Order of two Bloch levels at H in a body-centred cubic lattice with space group Im3̄m

A particle in the infinite continuum has H = −∇² + V, with

V = 1.5 C₁ + 2.5 C₂
C₁ = cos 2x + cos 2y + cos 2z
C₂ = cos 2x cos y cos z + cyclic

Lengths are in units of a/2π and energies of (2πħ/a)²/2m, for a cube of side a. Reciprocal vectors G = (h, j, l) have integer entries with h + j + l even, and |G|² = h² + j² + l².

At Bloch vector k = (1, 0, 0), sector A is even under (x, y, z) → (x, z, y) and (x, y, −z), and odd under (−x, y, z). Sector B is even under (−x, y, z) and (x, −y, z), and odd under (z, y, x). Bound their lowest levels, E_A and E_B, and Δ = E_B − E_A. “+ cyclic” adds the two images, under x → y → z → x, of all the terms before it in its sum.

Bounds are rounded outwards (lower ones down, upper ones up). Percentages, and bounds on Δ for this V, come from the printed numbers.

Term by term V ≥ −(1.5×3 + 2.5×3) = −12, and subdividing the cell proves V ≥ v = −4.51.

Sector A has symmetrized waves of kinetic energy 1, 3, 5, …, of which 14 are needed.

function | kinetic energy t | mean square
f₁ = sin x | 1 | 1/2
f₂ = sin x cos y cos z | 3 | 1/8
f₃ = sin 2x cos y + sin 2x cos z | 5 | 1/2
f₄ = sin x cos 2y + sin x cos 2z | 5 | 1/2
f₅ = sin 3x | 9 | 1/2
f₆ = sin 2x cos 2y cos z + sin 2x cos y cos 2z | 9 | 1/4
f₇ = sin x cos 2y cos 2z | 9 | 1/8
f₈ = sin 3x cos y cos z | 11 | 1/8
f₉ = sin x cos 3y cos z + sin x cos y cos 3z | 11 | 1/4
f₁₀ = sin 3x cos 2y + sin 3x cos 2z | 13 | 1/2
f₁₁ = sin 2x cos 3y cos 2z + sin 2x cos 2y cos 3z | 17 | 1/4
f₁₂ = sin x cos 4y + sin x cos 4z | 17 | 1/2
f₁₃ = sin 3x cos 3y cos z + sin 3x cos y cos 3z | 19 | 1/4
f₁₄ = sin 2x cos 4y cos z + sin 2x cos y cos 4z | 21 | 1/4

C₁f₁ = −(1/2) f₁ + f₄ + (1/2) f₅
C₂f₁ = −(1/2) f₂ + (1/2) f₆ + (1/2) f₈
Vf₁ = −0.75 f₁ − 1.25 f₂ + 1.5 f₄ + 0.75 f₅ + 1.25 f₆ + 1.25 f₈
C₁f₄ = f₁ − (1/2) f₄ + 2 f₇ + (1/2) f₁₀ + (1/2) f₁₂
C₂f₄ = −(1/2) f₂ + (1/4) f₃ + (1/4) f₆ + (1/2) f₈ − (1/4) f₉ + (1/4) f₁₁ + (1/4) f₁₃ + (1/4) f₁₄
Vf₄ = 1.5 f₁ − 1.25 f₂ + 0.625 f₃ − 0.75 f₄ + 0.625 f₆ + 3 f₇ + 1.25 f₈ − 0.625 f₉ + 0.75 f₁₀ + 0.625 f₁₁ + 0.75 f₁₂ + 0.625 f₁₃ + 0.625 f₁₄

So f₁ has energy θ = 1 − 0.75 = 0.25, and squared couplings (after normalization) w₂ = 1.25²/4 = 0.390625, w₄ = 1.5² = 2.25, w₅ = 0.75² = 0.5625, w₆ = 1.25²/2 = 0.78125 and w₈ = 1.25²/4 = 0.390625. Orthogonal to f₁ and f₄, H ≥ t + v ≥ 3 − 4.51 = −1.51. So E = −1.74 is a lower bound if the Schur complement of H − E on f₁ and f₄ is nonnegative. Each other function lowers that by at most the product of its couplings over t + v − E, which leaves 1/2 × [[a, b], [b, c]], with
a = 1.99 − 0.390625/0.23 − 1.34375/6.23 − 0.390625/8.23 ≥ 0.028
c = 5.99 − 0.390625/0.23 − 0.390625/2.23 − 2.4453125/6.23 − 0.5859375/8.23 − 0.5625/10.23 − 0.7578125/14.23 − 0.1953125/16.23 − 0.1953125/18.23 ≥ 3.521
|b| = |1.5 − 0.390625/0.23 − 0.390625/6.23 − 0.390625/8.23| ≤ 0.309
As a > 0 and ac ≥ b², E_A ≥ −1.74. From above, f₁ + u f₄ has energy (0.25 + 3 u + 4.25 u²)/(1 + u²), and u = −0.33 gives E_A ≤ −0.24.

Sector B starts at t = 1, 5, 5, …, of which 13 are needed.

function | t | mean square
g₁ = cos x − cos z | 1 | 1
g₂ = cos 2x cos y − cos y cos 2z | 5 | 1/2
g₃ = cos 2x cos z − cos x cos 2z | 5 | 1/2
g₄ = cos x cos 2y − cos 2y cos z | 5 | 1/2
g₅ = cos 3x − cos 3z | 9 | 1
g₆ = cos 2x cos 2y cos z − cos x cos 2y cos 2z | 9 | 1/4
g₇ = cos 3x cos y cos z − cos x cos y cos 3z | 11 | 1/4
g₈ = cos 3x cos 2y − cos 2y cos 3z | 13 | 1/2
g₉ = cos 3x cos 2z − cos 2x cos 3z | 13 | 1/2
g₁₀ = cos 4x cos y − cos y cos 4z | 17 | 1/2
g₁₁ = cos 4x cos z − cos x cos 4z | 17 | 1/2
g₁₂ = cos 3x cos 2y cos 2z − cos 2x cos 2y cos 3z | 17 | 1/4
g₁₃ = cos 4x cos y cos 2z − cos 2x cos y cos 4z | 21 | 1/4

C₁g₁ = (1/2) g₁ − g₃ + g₄ + (1/2) g₅
C₂g₁ = −(1/2) g₂ − (1/2) g₄ + (1/2) g₆ + (1/2) g₇
Vg₁ = 0.75 g₁ − 1.25 g₂ − 1.5 g₃ + 0.25 g₄ + 0.75 g₅ + 1.25 g₆ + 1.25 g₇
C₁g₃ = −(1/2) g₁ + (1/2) g₃ + g₆ − (1/2) g₉ + (1/2) g₁₁
C₂g₃ = −(1/4) g₂ + (1/4) g₄ − (1/4) g₆ + (1/4) g₈ + (1/4) g₁₀ + (1/4) g₁₂ + (1/4) g₁₃
Vg₃ = −0.75 g₁ − 0.625 g₂ + 0.75 g₃ + 0.625 g₄ + 0.875 g₆ + 0.625 g₈ − 0.75 g₉ + 0.625 g₁₀ + 0.75 g₁₁ + 0.625 g₁₂ + 0.625 g₁₃

Here θ = 1 + 0.75 = 1.75, and w₂ = 1.25²/2 = 0.78125, w₃ = 1.5²/2 = 1.125, w₄ = 0.25²/2 = 0.03125, w₅ = 0.75² = 0.5625, w₆ = 1.25²/4 = 0.390625 and w₇ = 1.25²/4 = 0.390625. Keeping g₁ and g₃, with E = −0.32 below 5 − 4.51:
a = 2.07 − 0.8125/0.81 − 0.953125/4.81 − 0.390625/6.81 ≥ 0.811
c = 3.035 − 0.390625/0.81 − (49/256)/4.81 − 0.4765625/8.81 − (147/256)/12.81 − (25/256)/16.81 ≥ 2.408
|b| = |−0.75 − 0.46875/0.81 − 0.2734375/4.81| ≤ 1.386
As a > 0 and ac ≥ b², E_B ≥ −0.32. From above, g₁ + u g₃ has energy (1.75 − 1.5 u + 2.875 u²)/(1 + 0.5 u²), and u = 0.35 gives E_B ≤ 1.49.

So far −0.08 ≤ Δ ≤ 3.23, which leaves the order open. Now let P project on a sector's n functions of least kinetic energy, listed above or not. Ritz's upper bound ignores the rest. Schur's lower bound keeps the couplings to them, but lowers V to −4.51 among them. Aronszajn's lowers W = V + 4.51 ≥ 0 to WP(PWP)⁻¹PW, and also bounds the second level, which Temple's inequality needs.

sector | n | Ritz (upper) | Schur | Aronszajn | Temple | (upper − best lower)/splitting | time
A | 1 | 0.25 | −1.92 | −1.67 | no bound | 124% | 4 ms
A | 4 | −0.29 | −0.64 | −0.59 | −0.95 | 19% | 4 ms
A | 9 | −0.453 | −0.479 | −0.476 | −0.543 | 1.5% | 4 ms
A | 20 | −0.46990 | −0.47076 | −0.47073 | −0.47567 | 0.054% | 5 ms
A | 47 | −0.4705924 | −0.4705963 | −0.4705962 | −0.4706412 | 0.00025% | 9 ms
B | 1 | 1.75 | −0.49 | −0.20 | no bound | 126% | 4 ms
B | 4 | 1.26 | 0.86 | 0.90 | 0.53 | 23% | 4 ms
B | 10 | 1.094 | 1.070 | 1.071 | 1.016 | 1.5% | 4 ms
B | 22 | 1.07799 | 1.07717 | 1.07720 | 1.07284 | 0.051% | 5 ms
B | 51 | 1.0773534 | 1.0773501 | 1.0773502 | 1.0773125 | 0.00021% | 8 ms

Hence 1.5479426 ≤ Δ ≤ 1.5479496, and A is lower. Among all the levels at this k (uncertified), E_A is shared by bands 1 to 3 and E_B is shared by bands 6 and 7.

First-order perturbation theory gives Δ = 1.5. Second order gives 0.25 − 0.390625/2 − 2.25/4 − 1.34375/8 − 0.390625/10 ≈ −0.715 for A, which is provably too low, by about 16% of |Δ|. For B it gives 1.75 − 1.9375/4 − 0.953125/8 − 0.390625/10 ≈ 1.107, which is provably too high, by about 1.9% of |Δ|.

By Hellmann–Feynman, ⟨C⟩ is a level's slope in that term's amplitude. The means in the converged states are uncertified, and the last column is proved.

term | mean in f₁ | in state A | in g₁ | in state B | Δ without the term
C₁ | −1/2 | −1.17 | 1/2 | −0.07 | [−0.153, −0.152]
C₂ | 0 | −0.10 | 0 | −0.18 | [1.48, 1.49]

Removing C₁ reverses the order.